When does the tail 1/r³ + 1/r⁵ outside a hard core first bind in the d wave? Pointwise and averaged bounds

Take H = −∇² − g v(r) (ħ = 1, mass ½) in the continuum in three dimensions, with v(r) = 1/r³ + 1/r⁵ outside a hard core at r = 1, where the wavefunction vanishes. Bound states with ℓ = 2 appear at g = g₁, g₂, …. Write the radial function at zero energy as f/r³, and bound g₁ by iterating from f₀ = 1. Compare the start 1 − 1/r⁴, and the case of ℓ = 3.

Bounds are rounded outwards (lower ones down, upper ones up), and Temple's parameter ρ is rounded down. Errors and gaps come from the printed numbers.

Let h = Gf be the bounded solution of −h″ + 4h′/r = v f with h(1) = 0. G has a positive kernel and eigenvalues 1/gⱼ, so g₁ lies between the extremes of f/Gf for any positive f (Collatz–Wielandt). Put fₙ₊₁ = Gfₙ.

v f₀ = 1/r³ + 1/r⁵
f₁ = 5/24 − 1/(6r) − 1/(24r³)
f₀/f₁ has its minimum 1/(5/24) = 24/5 = 4.8 at r = ∞, and diverges at r = 1. Indeed f₀ − (24/5)f₁ = z(4 + z²)/5 ≥ 0, with z = 1/r.
v f₁ = 5/(24r³) − 1/(6r⁴) + 5/(24r⁵) − 5/(24r⁶) − 1/(24r⁸)
f₂ = 3337/133056 − 5/(144r) + 1/(84r²) − 5/(576r³) + 5/(864r⁴) + 1/(1584r⁶)
f₁/f₂ has its minimum (5/24)/(3337/133056) = 27720/3337 ≈ 8.3069 at r = ∞, and has its maximum, from the slopes, (7/24)/(1333/133056) = 38808/1333 ≈ 29.113 at r = 1. Indeed f₁ − (27720/3337)f₂ = z(1 − z)(4876 + 916z + 2135z² + 210z³ + 210z⁴)/40044 ≥ 0, with z = 1/r.
v f₂ = 3337/(133056r³) − 5/(144r⁴) + 703/(19008r⁵) − 25/(576r⁶) + 107/(6048r⁷) − 5/(576r⁸) + 61/(9504r⁹) + 1/(1584r¹¹)
f₃ = 20747/8870400 − 3337/(798336r) + 5/(2016r²) − 703/(456192r³) + 25/(20736r⁴) − 107/(302400r⁵) + 5/(38016r⁶) − 61/(798336r⁷) − 1/(199584r⁹)
f₂/f₃ has its minimum (3337/133056)/(20747/8870400) = 667400/62241 ≈ 10.723 at r = ∞, and has its maximum, from the slopes, (1333/133056)/(9263/15966720) = 159960/9263 ≈ 17.269 at r = 1. Then f₄ is found in the same way, but not written out.

G is symmetric, so aᵢ₊ⱼ = ∫₁^∞ v fᵢ fⱼ dr/r⁴ depends only on i + j, and each aₖ/aₖ₊₁ is a Rayleigh quotient above g₁.
a₀ = 1/6 + 1/8 = 7/24 ≈ 0.2916667
a₁ = 5/144 − 1/42 + 5/192 − 5/216 − 1/264 = 1333/133056 ≈ 0.01001834, a₀/a₁ = 38808/1333 ≈ 29.11328
a₂ = 9263/15966720 ≈ 0.0005801442, a₁/a₂ = 159960/9263 ≈ 17.26870
a₃ ≈ 0.00003772785, a₂/a₃ ≈ 15.37708
a₄ ≈ 2.552925×10⁻⁶, a₃/a₄ ≈ 14.77828

Temple's inequality needs a number ρ ≤ g₂. Here Tr G = ∫₁^∞ r v (1 − 1/r⁵) dr/5 = 5/24 ≈ 0.20833, so g₁ ≤ a₁/a₂ ≤ 17.27 gives g₂ ≥ 1/(5/24 − 1/17.27) ≥ 6.64, which is no use, being below g₁. Likewise Tr G² = 899/133056 ≈ 0.0067566 gives g₂ ≥ 17.1. Likewise Tr G³ = 10223/26611200 ≈ 0.00038416 gives g₂ ≥ 17.3. With ρ = 17.3, g₁ ≥ (ρaₖ₊₁ − aₖ)/(ρaₖ₊₂ − aₖ₊₁) if the numerator is positive, and k = 2 gives about 0.0000725476/(6.43775×10⁻⁶). The row for fₙ gives the extremes of fₙ₋₁/fₙ, and then Temple's lower and Rayleigh's upper bound from the unrounded moments up to a₂ₙ, each pair with its relative gap.

iterate | least ratio | greatest | gap/g₁ | Temple | Rayleigh | gap/g₁
f₁ | 4.8 | none | open | none | 17.3 | open
f₂ | 8.3 | 29.2 | 145% | 11.2 | 14.78 | 25%
f₃ | 10.7 | 17.3 | 46% | 13.95 | 14.449 | 3.5%
f₄ | 12.2 | 15.4 | 22% | 14.287 | 14.386 | 0.69%

A validated node count gives 14.3682 < g₁ < 14.3683, and g₂ ≈ 30.55. Measured from the middle of that interval, the last step divided the least ratio's error by 1.7 and Rayleigh's by 4.5. Knowing g₂ ≥ 30.5 would raise Temple's bound at f₂ to 14.21, and cut its error from 22% to 1.1%.

Starting instead from f₀ = 1 − 1/r⁴:
v f₀ = 1/r³ + 1/r⁵ − 1/r⁷ − 1/r⁹
f₁ = 247/1400 − 1/(6r) − 1/(24r³) + 1/(50r⁵) + 1/(84r⁷)
f₀/f₁ has its minimum 1/(247/1400) = 1400/247 ≈ 5.6680 at r = ∞, and has its maximum, from the slopes, 4/(13/120) = 480/13 ≈ 36.923 at r = 1. Indeed f₀ − (1400/247)f₁ = z(1 − z)(700 + 700z + 875z² + 134z³ + 50z⁴ + 50z⁵)/741 ≥ 0, with z = 1/r.
v f₁ = 247/(1400r³) − 1/(6r⁴) + 247/(1400r⁵) − 5/(24r⁶) − 13/(600r⁸) + 67/(2100r¹⁰) + 1/(84r¹²)
f₂ = 826897/43243200 − 247/(8400r) + 1/(84r²) − 247/(33600r³) + 5/(864r⁴) + 13/(39600r⁶) − 67/(218400r⁸) − 1/(12600r¹⁰)
f₁/f₂ has its minimum (247/1400)/(826897/43243200) = 7629336/826897 ≈ 9.2265 at r = ∞, and has its maximum, from the slopes, (13/120)/(49979/8648640) = 936936/49979 ≈ 18.747 at r = 1. Indeed f₁ − (7629336/826897)f₂ = z(1 − z)(181697548 − 9035852z + 36388535z² − 56329090z³ − 21599416z⁴ − 26859034z⁵ − 6186609z⁶ − 1271556z⁷ − 1271556z⁸)/1736483700 ≥ 0, with z = 1/r.
a₀ = 1/6 + 1/8 − 1/5 − 1/6 + 1/14 + 1/16 = 33/560 ≈ 0.05892857
a₁ ≈ 0.003551873, a₀/a₁ ≈ 16.59084
a₂ = 650579/2794176000 ≈ 0.0002328339, a₁/a₂ ≈ 15.25496
So a₁/a₂ gives g₁ ≤ 15.26, an error of 6.2% instead of 20%, and f₁/f₂ lies between 9.2 and 18.8, a gap of 67% instead of 145%.

For ℓ = 3, the radial function is f/r⁴, −h″ + 6h′/r = v f with h(1) = 0, and aᵢ₊ⱼ = ∫₁^∞ v fᵢ fⱼ dr/r⁶. From f₀ = 1:
v f₀ = 1/r³ + 1/r⁵
f₁ = 19/120 − 1/(8r) − 1/(30r³)
f₀/f₁ has its minimum 1/(19/120) = 120/19 ≈ 6.3158 at r = ∞, and diverges at r = 1. Indeed f₀ − (120/19)f₁ = z(15 + 4z²)/19 ≥ 0, with z = 1/r.
v f₁ = 19/(120r³) − 1/(8r⁴) + 19/(120r⁵) − 19/(120r⁶) − 1/(30r⁸)
f₂ = 29033/2059200 − 19/(960r) + 1/(144r²) − 19/(3600r³) + 19/(5280r⁴) + 1/(2340r⁶)
f₁/f₂ has its minimum (19/120)/(29033/2059200) = 326040/29033 ≈ 11.230 at r = ∞, and has its maximum, from the slopes, (9/40)/(9839/2059200) = 463320/9839 ≈ 47.090 at r = 1. Indeed f₁ − (326040/29033)f₂ = z(1 − z)(33885 + 6715z + 15751z² + 1672z³ + 1672z⁴)/348396 ≥ 0, with z = 1/r.
a₀ = 1/8 + 1/10 = 9/40 = 0.225
a₁ = 19/960 − 1/72 + 19/1200 − 19/1320 − 1/390 = 9839/2059200 ≈ 0.004778069, a₀/a₁ = 463320/9839 ≈ 47.09015
a₂ = 303577/1729728000 ≈ 0.0001755056, a₁/a₂ = 8264760/303577 ≈ 27.22459
a₃ ≈ 7.334800×10⁻⁶, a₂/a₃ ≈ 23.92780
a₄ ≈ 3.212773×10⁻⁷, a₃/a₄ ≈ 22.83012
Tr G³ = 452761/4036032000 ≈ 0.00011218 and g₁ ≤ a₁/a₂ ≤ 27.23 allow ρ = 25.1. Temple's quotient at f₂ is about (8.59785×10⁻⁶)/(7.29260×10⁻⁷), so the moments give 11.7 ≤ g₁ ≤ 22.84, while f₁/f₂ lies between 11.2 and 47.1. These gaps are 51% and 163% of the node count's g₁ ≈ 21.98.